The Jordan–Wigner solution of an XY model with three-spin terms on an open chain of four sites

Each site has a spin ½ with Pauli matrices X, Y, Z, and a string is a product of these. Enclose the lowest eigenvalue E₀ of
  (a) H = 2X₁X₂ − 3X₂X₃ + 2X₃X₄ − Y₁Y₂ − Y₂Y₃ − Y₃Y₄ − X₁Z₂X₃ − X₂Z₃X₄
  (b) H = X₁X₂ + X₂X₃ + X₃X₄ − Y₁Y₂ − Y₂Y₃ − Y₃Y₄ − 2X₁Z₂X₃ − 2X₂Z₃X₄
  (c) H = X₁X₂ − 3X₂X₃ − X₃X₄ + Y₁Y₂ + 2Y₂Y₃ + Y₃Y₄ + X₁Z₂X₃ − X₂Z₃X₄

Bounds, including intermediate ones, are rounded outwards (lower ones down, upper ones up). Percentages come from the rounded numbers as printed.

(a) Let aⱼ = Z₁⋯Zⱼ₋₁Xⱼ and bⱼ = Z₁⋯Zⱼ₋₁Yⱼ, which all anticommute and square to 1. Then X₁X₂ = ia₂b₁, X₂X₃ = ia₃b₂, X₃X₄ = ia₄b₃, Y₁Y₂ = ia₁b₂, Y₂Y₃ = ia₂b₃, Y₃Y₄ = ia₃b₄, X₁Z₂X₃ = ia₃b₁, X₂Z₃X₄ = ia₄b₂. So H = Σ Mⱼₖ iaⱼbₖ. Rotating the a's and the b's separately makes M diagonal, so the levels are Σ ±ε over its singular values ε.

Here M = [[0, −1, 0, 0], [2, 0, −1, 0], [−1, −3, 0, −1], [0, −1, 2, 0]] and MMᵀ = [[1, 0, 3, 1], [0, 5, −2, −2], [3, −2, 11, 3], [1, −2, 3, 5]], with characteristic polynomial x⁴ − 22x³ + 129x² − 220x + 16. Its roots x = ε² give
  0.27 < ε < 0.28, where it goes from about 0.64 to −0.47
  1.71 < ε < 1.72, where it goes from about −1.2 to 1.1
  2.27 < ε < 2.28, where it goes from about 2.6 to −1.9
  3.71 < ε < 3.72, where it goes from about −49 to 46
The lowest level is at least −0.28 − 1.72 − 2.28 − 3.72 = −8 and at most −7.960.

So −8.000 ≤ E₀ ≤ −7.960, and the gap 2ε to the next level is at least 0.54. The term-by-term bound, −12, is 50% deeper than this lower bound.

(b) Here M = [[0, −1, 0, 0], [1, 0, −1, 0], [−2, 1, 0, −1], [0, −2, 1, 0]] and MMᵀ = [[1, 0, −1, 2], [0, 2, −2, −1], [−1, −2, 6, −2], [2, −1, −2, 5]], with characteristic polynomial x⁴ − 14x³ + 51x² − 30x + 1. Its roots x = ε² give
  0.18 < ε < 0.19, where it goes from about 0.081 to −0.017
  0.82 < ε < 0.83, where it goes from about −0.17 to 0.18
  2.23 < ε < 2.24, where it goes from about 2.9 to −0.23
  2.87 < ε < 2.88, where it goes from about −6.6 to 5.0
The lowest level is at least −0.19 − 0.83 − 2.24 − 2.88 = −6.14 and at most −6.100.

So −6.140 ≤ E₀ ≤ −6.100, and the gap 2ε to the next level is at least 0.36. The term-by-term bound, −10, is 63% deeper than this lower bound.

(c) Here M = [[0, 1, 0, 0], [1, 0, 2, 0], [1, −3, 0, 1], [0, −1, −1, 0]] and MMᵀ = [[1, 0, −3, −1], [0, 5, 1, −2], [−3, 1, 11, 3], [−1, −2, 3, 2]], with characteristic polynomial x⁴ − 19x³ + 81x² − 19x + 1. Its roots x = ε² give
  0.27 < ε < 0.28, where it goes from about 0.038 to −0.00085
  0.4 < ε < 0.41, where it goes from about −0.044 to 0.0055
  2.44 < ε < 2.45, where it goes from about 5.8 to −5.6
  3.57 < ε < 3.58, where it goes from about −33 to 45
The lowest level is at least −0.28 − 0.41 − 2.45 − 3.58 = −6.72 and at most −6.680.

So −6.720 ≤ E₀ ≤ −6.680, and the gap 2ε to the next level is at least 0.54. The term-by-term bound, −11, is 64% deeper than this lower bound.